Three spinless fermions in a tilted box with two barriers, in one dimension

Three spinless fermions (ħ = m = 1) move in the continuum between hard walls at x = ±8, in the potential v(x) = 0.5χ[−3, −2] + 0.5x + χ[2.25, 2.75], where χ is 1 on its interval and 0 elsewhere. They have the Rydberg-dressed repulsion w(r) = 1/[1 + r⁶]. E is the lowest level, and E′ the second level.

Bounds, including those on one-particle levels, are rounded outwards (lower ones down, upper ones up). Gaps come from the printed numbers.

The lowest one-particle levels are:
orbital | free wavenumber | energy to first order in v | certified at least
1 | (1/16)π | 0.019 + 0.097 | −2.831
2 | (1/8)π | 0.077 + 0.086 | −1.951
3 | (3/16)π | 0.173 + 0.003 | −1.171
4 | (1/4)π | 0.308 + 0.104 | −0.463
5 | (5/16)π | 0.482 + 0.074 | −0.007
Dropping w gives E ≥ −2.831 − 1.951 − 1.171 = −5.953.

A preliminary trial state gives E ≤ −5.51. Bazley's inequality w ≥ P[P(w + c)⁻¹P]⁻¹P − c holds for any projection P and shift c > 0. If P keeps the orbital products with energy under the cutoff −5.51 + 3c, all others stay at or above −5.51, and a finite matrix gives the bound. Projected singly, the pairs in the orbitals (1,2,3), even or odd under exchange, would trade means for harmonic means:
pair | number | ⟨w⟩ | 1/⟨1/(w + 0.2)⟩ − 0.2
(1,2) odd | 1 | 0.349 − 0.178 ≈ 0.171 | 0.072
(1,3) odd | 1 | 0.258 − 0.097 ≈ 0.161 | 0.060
(2,3) odd | 1 | 0.334 − 0.168 ≈ 0.166 | 0.062
First order is about −5.953 + 0.171 + 0.161 + 0.166 ≈ −5.455. The cutoff −4.91 keeps two states and gives −5.728. The best trial state's main configurations in the first eight orbitals have these uncertified weights.
orbitals | energy | in that matrix's lowest state | in the best trial state
(1,2,3) | −2.831 − 1.951 − 1.171 = −5.953 | 0.9881 | 0.9406
(1,2,4) | −2.831 − 1.951 − 0.463 = −5.245 | 0.0119 | 0.0499
(2,3,4) | −1.951 − 1.171 − 0.463 = −3.585 | left out | 0.0017
(1,3,5) | −2.831 − 1.171 − 0.007 = −4.009 | left out | 0.0015
(1,2,5) | −2.831 − 1.951 − 0.007 = −4.789 | left out | 0.0012
(1,3,4) | −2.831 − 1.171 − 0.463 = −4.465 | left out | 0.0008
(2,3,5) | −1.951 − 1.171 − 0.007 = −3.129 | left out | 0.0008
all others | – | under 0.0005 | 0.0035

Rayleigh–Ritz gives upper bounds, and gaps are relative to w's effect, 0.431.
c | cutoff | states | lower | upper | gap | time
0.2 | −4.91 | 2 | −5.73 | −5.49 | 56% | 80 ms
0.5 | −4.01 | 5 | −5.64 | −5.49 | 35% | 80 ms
1 | −2.51 | 16 | −5.569 | −5.510 | 14% | 90 ms
2 | 0.49 | 77 | −5.532 | −5.518 | 3.2% | 0.13 s
3 | 3.49 | 218 | −5.5248 | −5.5217 | 0.72% | 0.19 s
5 | 9.49 | 775 | −5.52297 | −5.52240 | 0.13% | 0.69 s
So −5.52297 ≤ E ≤ −5.52240. The trial state has ⟨Σw⟩ ≈ 0.367 and largest natural occupations 1.000, 0.998, 0.998, 0.002.

The same method encloses the other states.
state | bound without w | main orbitals and weight | lower | upper | minus E
second level | −5.245 | (1,2,4), 83% | −4.94351 | −4.94313 | [0.57889, 0.57984]
third level | −4.789 | (1,2,5), 77% | −4.41151 | −4.41099 | [1.11089, 1.11198]

Other repulsions give:
w | E | E′ − E
0.1/[1 + r⁶] | [−5.90324, −5.90316] | [0.69551, 0.69566]
0.25/[1 + r⁶] | [−5.83262, −5.83227] | [0.67610, 0.67672]
0.5/[1 + r⁶] | [−5.7220, −5.7208] | [0.64265, 0.64461]
1.5/[1 + r⁶] | [−5.3567, −5.3516] | [0.5198, 0.5283]